Positive operators on two qubits: is (A + B)² ≥ A²?

X, Y, Z are Pauli matrices, and a string is a product of them. Show that A and B are nonnegative, and decide whether (A + B)² ≥ A², as it would be for numbers.
  (a) A = 6 + 3X₁ − X₂ − Z₂; B = 7 − 4Z₂ + 2X₁Z₂ + 2Z₁Z₂
  (b) A = 9 + 4X₁ − 4X₂ − 3Z₂; B = 4 − Z₂ + 2X₁Z₂ − Z₁Z₂
  (c) A = 6 − 3X₁ + X₂ − 2Z₂; B = 8 + 3Z₂ + 4X₁Z₂ + Z₁Z₂
  (d) A = 8 + 2X₁ + 4X₂ + 4Z₂; B = 8 + 3Z₂ + X₁Z₂ − 4Z₁Z₂

Bounds are rounded outwards (lower ones down, upper ones up).

(a) A sum Σ aP of mutually anticommuting strings squares to Σ a², so it is at least −√(Σ a²). Splitting the terms into such groups,
  −X₂ − Z₂ ≥ −√(1 + 1) = −√2
  3X₁ ≥ −3
and A ≥ 3 − √2 ≥ 1.58. Likewise
  2X₁Z₂ + 2Z₁Z₂ ≥ −√(4 + 4) = −2√2
  −4Z₂ ≥ −4
and B ≥ 3 − 2√2 ≥ 0.17. If A and B commuted, that would settle it. But AB − BA = −12iY₁Z₂ − 8iY₂ + 4iX₁Y₂ + 4iZ₁Y₂.

Anticommuting pairs drop out of the symmetric product: AB + BA = 92 − 50Z₂ + 38X₁ − 14X₂ − 4Z₁ + 24Z₁Z₂, and B² = 73 − 16X₁ − 16Z₁ − 56Z₂ + 28X₁Z₂ + 28Z₁Z₂. The question is whether M = (A + B)² − A² = AB + BA + B² = 165 + 2H is nonnegative, where H = −53Z₂ + 11X₁ − 7X₂ − 10Z₁ + 26Z₁Z₂ + 14X₁Z₂.

Take the state (unnormalized, with Z = 1 on ↑):
  |↑↑⟩ − 2|↓↑⟩ on sites 1 and 2, with ⟨X₁⟩ = ⟨X₁Z₂⟩ = −4/5, ⟨Z₁⟩ = ⟨Z₁Z₂⟩ = −3/5, ⟨X₂⟩ = 0, ⟨Z₂⟩ = 1
This gives ⟨H⟩ = −53 + 11·(−4/5) − 10·(−3/5) + 26·(−3/5) + 14·(−4/5) = −413/5 = −82.6. Then ⟨M⟩ = 165 + 2·(−82.6) = −0.2, so the inequality is false. M's least eigenvalue (uncertified) is about −1.014.

(b) Grouping the terms,
  −4X₂ − 3Z₂ ≥ −√(16 + 9) = −5
  4X₁ ≥ −4
and A ≥ 0. Likewise
  2X₁Z₂ − Z₁Z₂ ≥ −√(4 + 1) = −√5
  −Z₂ ≥ −1
and B ≥ 3 − √5 ≥ 0.76. But AB − BA = 8iY₁Z₂ − 8iY₂ + 16iX₁Y₂ − 8iZ₁Y₂.

Now AB + BA = 78 + 28X₁Z₂ − 26Z₂ + 20X₁ − 32X₂ + 6Z₁ − 18Z₁Z₂, and B² = 22 − 4X₁ + 2Z₁ − 8Z₂ + 16X₁Z₂ − 8Z₁Z₂. The question is whether M = AB + BA + B² = 100 + 2H is nonnegative, where H = 22X₁Z₂ − 17Z₂ + 8X₁ − 16X₂ + 4Z₁ − 13Z₁Z₂.

Take these blocks side by side:
  4|↑⟩ − 3|↓⟩ on site 1, with ⟨X₁⟩ = −24/25, ⟨Z₁⟩ = 7/25
  5|↑⟩ + |↓⟩ on site 2, with ⟨X₂⟩ = 5/13, ⟨Z₂⟩ = 12/13
A term's mean is the product of its parts' means in the blocks. This gives ⟨H⟩ = 22·(−24/25)·(12/13) − 17·(12/13) + 8·(−24/25) − 16·(5/13) + 4·(7/25) − 13·(7/25)·(12/13) = −3332/65 ≤ −51.2615. Then ⟨M⟩ = 100 + 2·(−3332/65) = −164/65 ≤ −2.5230, so the inequality is false. M's least eigenvalue is about −2.779.

(c) Grouping the terms,
  X₂ − 2Z₂ ≥ −√(1 + 4) = −√5
  −3X₁ ≥ −3
and A ≥ 3 − √5 ≥ 0.76. Likewise
  4X₁Z₂ + Z₁Z₂ ≥ −√(16 + 1) = −√17
  3Z₂ ≥ −3
and B ≥ 5 − √17 ≥ 0.87. But AB − BA = 6iY₁Z₂ − 6iY₂ − 8iX₁Y₂ − 2iZ₁Y₂.

Now AB + BA = 84 + 30X₁Z₂ − 20Z₂ − 64X₁ + 16X₂ − 4Z₁ + 12Z₁Z₂, and B² = 90 + 24X₁ + 6Z₁ + 48Z₂ + 64X₁Z₂ + 16Z₁Z₂. The question is whether M = AB + BA + B² = 174 + 2H is nonnegative, where H = 47X₁Z₂ + 14Z₂ − 20X₁ + 8X₂ + Z₁ + 14Z₁Z₂.

Grouping again,
  −20X₁ + Z₁ ≥ −√(400 + 1) = −√401
  8X₂ + 47X₁Z₂ + 14Z₁Z₂ ≥ −√(64 + 2209 + 196) = −√2469
  14Z₂ ≥ −14
So M ≥ 146 − 2√401 − 2√2469 ≥ 6.571, and here the inequality holds. M's least eigenvalue is about 8.475.

(d) Grouping the terms,
  4X₂ + 4Z₂ ≥ −√(16 + 16) = −4√2
  2X₁ ≥ −2
and A ≥ 6 − 4√2 ≥ 0.34. Likewise
  X₁Z₂ − 4Z₁Z₂ ≥ −√(1 + 16) = −√17
  3Z₂ ≥ −3
and B ≥ 5 − √17 ≥ 0.87. But AB − BA = 16iY₁Z₂ − 24iY₂ − 8iX₁Y₂ + 32iZ₁Y₂.

Now AB + BA = 152 + 28X₁Z₂ + 116Z₂ + 40X₁ + 64X₂ − 32Z₁ − 64Z₁Z₂, and B² = 90 + 6X₁ − 24Z₁ + 48Z₂ + 16X₁Z₂ − 64Z₁Z₂. The question is whether M = AB + BA + B² = 242 + 2H is nonnegative, where H = 22X₁Z₂ + 82Z₂ + 23X₁ + 32X₂ − 28Z₁ − 64Z₁Z₂.

Take the state:
  |↓↑⟩ − 7|↓↓⟩ on sites 1 and 2, with ⟨X₁⟩ = ⟨X₁Z₂⟩ = 0, ⟨Z₁⟩ = −1, ⟨X₂⟩ = −7/25, ⟨Z₂⟩ = −24/25, ⟨Z₁Z₂⟩ = 24/25
This gives ⟨H⟩ = 82·(−24/25) + 32·(−7/25) − 28·(−1) − 64·(24/25) = −121.12. Then ⟨M⟩ = 242 + 2·(−121.12) = −0.24, so the inequality is false. M's least eigenvalue is about −1.563.